Mean-field theory and entanglement in a compass model in a field on an open chain of five sites

Each site has a spin ½ with Pauli matrices X, Y, Z, and a string is a product of these. Is the lowest energy of a product of single-site states also a lower bound on the lowest eigenvalue E₀?
  (a) H = −2Z₁Z₂ − X₂X₃ − Z₃Z₄ − X₄X₅ − Z₁ − 2Z₂ − 2Z₃ − 2Z₄ − Z₅
  (b) H = −X₁X₂ − 2Z₂Z₃ − 2Y₃Y₄ − X₄X₅ − X₁ − X₂ − 2X₃ − X₄ − X₅
  (c) H = −2X₁X₂ − 2Y₂Y₃ − 2Z₃Z₄ − 2X₄X₅ − X₁ − X₂ − X₃ − X₄ − X₅

Bounds are rounded outwards (lower ones down, upper ones up). Percentages come from the rounded numbers as printed.

(a) Such a product, with Bloch vectors (xᵢ, yᵢ, zᵢ), has the energy E = −2z₁z₂ − x₂x₃ − z₃z₄ − x₄x₅ − z₁ − 2z₂ − 2z₃ − 2z₄ − z₅. Each vector has length at most 1, so with one Lagrange multiplier for each site,
  L = 3z₁² + 4(x₂² + z₂²) + 3(x₃² + z₃²) + 3(x₄² + z₄²) + (x₅² + z₅²) ≤ 14,
and completing the squares gives
  2E + L + 8 = (−x₄ + x₅)² + 2x₄² + (z₅ − 1)² + (1/3)(−x₂ + 3x₃)² + (11/3)x₂² + (−z₁ + 2z₂ − 1)² + 2(z₁ − 1)² + (1/3)(3z₃ − z₄ − 2)² + (8/3)(z₄ − 1)².
So every product of single-site states, and every mixture of them, has E ≥ −(14 + 8)/2 = −11.

Now allow entanglement, and take these blocks side by side (unnormalized, with Z = 1 on ↑):
  |↑↑↑⟩ on sites 1, 2 and 3, with ⟨Z₁⟩ = ⟨Z₂⟩ = ⟨Z₃⟩ = ⟨Z₁Z₂⟩ = 1, ⟨X₂X₃⟩ = 0
  7|↑↑⟩ + |↓↓⟩ on sites 4 and 5, with ⟨Z₄⟩ = ⟨Z₅⟩ = 24/25, ⟨X₄X₅⟩ = 7/25
A term's mean is the product of its parts' means in the blocks. This gives ⟨H⟩ = −2 − 24/25 − 7/25 − 1 − 2 − 2 − 2·(24/25) − 24/25 = −11.12. That is 1.1% deeper than the bound on products. So mean-field theory gives no lower bound, and every ground state is entangled.

On any set of mutually anticommuting strings P, Σ⟨P⟩² ≤ 1, because the operator Σ⟨P⟩P has the mean Σ⟨P⟩² and squares to that same number. These inequalities can be added with weights. The weighted sets
  1 × {Z₁}
  2 × {Z₁Z₂, X₂X₃}
  2 × {X₂X₃, Z₂}
  2 × {X₂X₃, Z₃}
  1 × {Z₃Z₄, X₄X₅}
  2 × {X₄X₅, Z₄}
  1 × {X₄X₅, Z₅}
add up to 2⟨Z₁Z₂⟩² + 6⟨X₂X₃⟩² + ⟨Z₃Z₄⟩² + 4⟨X₄X₅⟩² + ⟨Z₁⟩² + 2⟨Z₂⟩² + 2⟨Z₃⟩² + 2⟨Z₄⟩² + ⟨Z₅⟩² ≤ 11. By Cauchy–Schwarz, with each squared coupling divided by its coefficient in that sum,
  ⟨H⟩² ≤ 11·(4/2 + 1/6 + 1 + 1/4 + 1 + 4/2 + 4/2 + 4/2 + 1) = 1507/12,
so all states have ⟨H⟩ ≥ −11.2064.

Hence −11.2064 ≤ E₀ ≤ −11.12, a gap of 0.78% of the trial energy's depth below the spectrum's mean (at 0). Numerically (uncertified) E₀ ≈ −11.1945, so the upper bound has 86% of the slack.

(b) Here E = −x₁x₂ − 2z₂z₃ − 2y₃y₄ − x₄x₅ − x₁ − x₂ − 2x₃ − x₄ − x₅. With
  L = 2x₁² + 2(x₂² + z₂²) + 2(x₃² + y₃² + z₃²) + 2(x₄² + y₄²) + 2x₅² ≤ 10,
we have
  2E + L + 6 = 2(x₃ − 1)² + 2(y₃ − y₄)² + 2(z₂ − z₃)² + (1/2)(2x₁ − x₂ − 1)² + (3/2)(x₂ − 1)² + (1/2)(2x₄ − x₅ − 1)² + (3/2)(x₅ − 1)².
So every product of single-site states has E ≥ −(10 + 6)/2 = −8.

Now allow entanglement, and take these blocks side by side:
  |↑⟩ + |↓⟩ on site 1, with ⟨X₁⟩ = 1
  2|↑↑↑⟩ + 3|↑↑↓⟩ + 2|↑↓↑⟩ + |↑↓↓⟩ + |↓↑↑⟩ + 2|↓↑↓⟩ + 3|↓↓↑⟩ + 2|↓↓↓⟩ on sites 2, 3 and 4, with ⟨X₂⟩ = ⟨X₄⟩ = 8/9, ⟨X₃⟩ = 7/9, ⟨Z₂Z₃⟩ = ⟨Y₃Y₄⟩ = 4/9
  |↑⟩ + |↓⟩ on site 5, with ⟨X₅⟩ = 1
This gives ⟨H⟩ = −8/9 − 2·(4/9) − 2·(4/9) − 8/9 − 1 − 8/9 − 2·(7/9) − 8/9 − 1 = −80/9 ≤ −8.8888. That is 11% deeper than the bound on products, so the ground state is entangled.

The weighted sets
  2 × {X₁}
  2 × {X₁X₂, Z₂Z₃}
  2 × {Z₂Z₃, X₂}
  5 × {Z₂Z₃, Y₃Y₄, X₃}
  2 × {Y₃Y₄, X₄}
  2 × {X₅}
  2 × {Y₃Y₄, X₄X₅}
add up to 2⟨X₁X₂⟩² + 9⟨Z₂Z₃⟩² + 9⟨Y₃Y₄⟩² + 2⟨X₄X₅⟩² + 2⟨X₁⟩² + 2⟨X₂⟩² + 5⟨X₃⟩² + 2⟨X₄⟩² + 2⟨X₅⟩² ≤ 17. By Cauchy–Schwarz,
  ⟨H⟩² ≤ 17·(1/2 + 4/9 + 4/9 + 1/2 + 1/2 + 1/2 + 4/5 + 1/2 + 1/2) = 3587/45,
so all states have ⟨H⟩ ≥ −8.9282.

Hence −8.9282 ≤ E₀ ≤ −8.8888, a gap of 0.44% of the trial energy's depth below the spectrum's mean (at 0). Numerically E₀ ≈ −8.8990, so the lower bound has 74% of the slack.

(c) Here E = −2x₁x₂ − 2y₂y₃ − 2z₃z₄ − 2x₄x₅ − x₁ − x₂ − x₃ − x₄ − x₅. With
  L = 3x₁² + 4(x₂² + y₂²) + 2(x₃² + y₃² + z₃²) + 4(x₄² + z₄²) + 3x₅² ≤ 16,
we have
  2E + L + 13/4 = 2(−y₂ + y₃)² + 2y₂² + 2(z₃ − z₄)² + 2z₄² + (1/2)(2x₃ − 1)² + (1/3)(3x₁ − 2x₂ − 1)² + (1/24)(8x₂ − 5)² + (1/3)(−2x₄ + 3x₅ − 1)² + (1/24)(8x₄ − 5)².
So every product of single-site states has E ≥ −(16 + 13/4)/2 = −77/8 = −9.625.

Now allow entanglement, and take these blocks side by side:
  |↑⟩ + |↓⟩ on site 1, with ⟨X₁⟩ = 1
  2|↑↑↑⟩ + |↑↑↓⟩ + 2|↑↓↑⟩ + 3|↑↓↓⟩ + 3|↓↑↑⟩ + 2|↓↑↓⟩ + |↓↓↑⟩ + 2|↓↓↓⟩ on sites 2, 3 and 4, with ⟨X₂⟩ = ⟨X₄⟩ = 8/9, ⟨X₃⟩ = 7/9, ⟨Y₂Y₃⟩ = ⟨Z₃Z₄⟩ = 4/9
  |↑⟩ + |↓⟩ on site 5, with ⟨X₅⟩ = 1
This gives ⟨H⟩ = −2·(8/9) − 2·(4/9) − 2·(4/9) − 2·(8/9) − 1 − 8/9 − 7/9 − 8/9 − 1 = −89/9 ≤ −9.8888. That is 2.7% deeper than the bound on products, so the ground state is entangled.

The weighted sets
  1 × {X₁}
  2 × {X₁X₂, Y₂Y₃}
  1 × {Y₂Y₃, X₂}
  1 × {Y₂Y₃, Z₃Z₄, X₃}
  1 × {Z₃Z₄, X₄}
  1 × {X₅}
  2 × {Z₃Z₄, X₄X₅}
add up to 2⟨X₁X₂⟩² + 4⟨Y₂Y₃⟩² + 4⟨Z₃Z₄⟩² + 2⟨X₄X₅⟩² + ⟨X₁⟩² + ⟨X₂⟩² + ⟨X₃⟩² + ⟨X₄⟩² + ⟨X₅⟩² ≤ 9. By Cauchy–Schwarz,
  ⟨H⟩² ≤ 9·(4/2 + 4/4 + 4/4 + 4/2 + 1 + 1 + 1 + 1 + 1) = 99,
so all states have ⟨H⟩ ≥ −3√11 ≥ −9.9499.

Hence −9.9499 ≤ E₀ ≤ −9.8888, a gap of 0.62% of the trial energy's depth below the spectrum's mean (at 0). Numerically E₀ ≈ −9.8990, so the lower bound has 83% of the slack.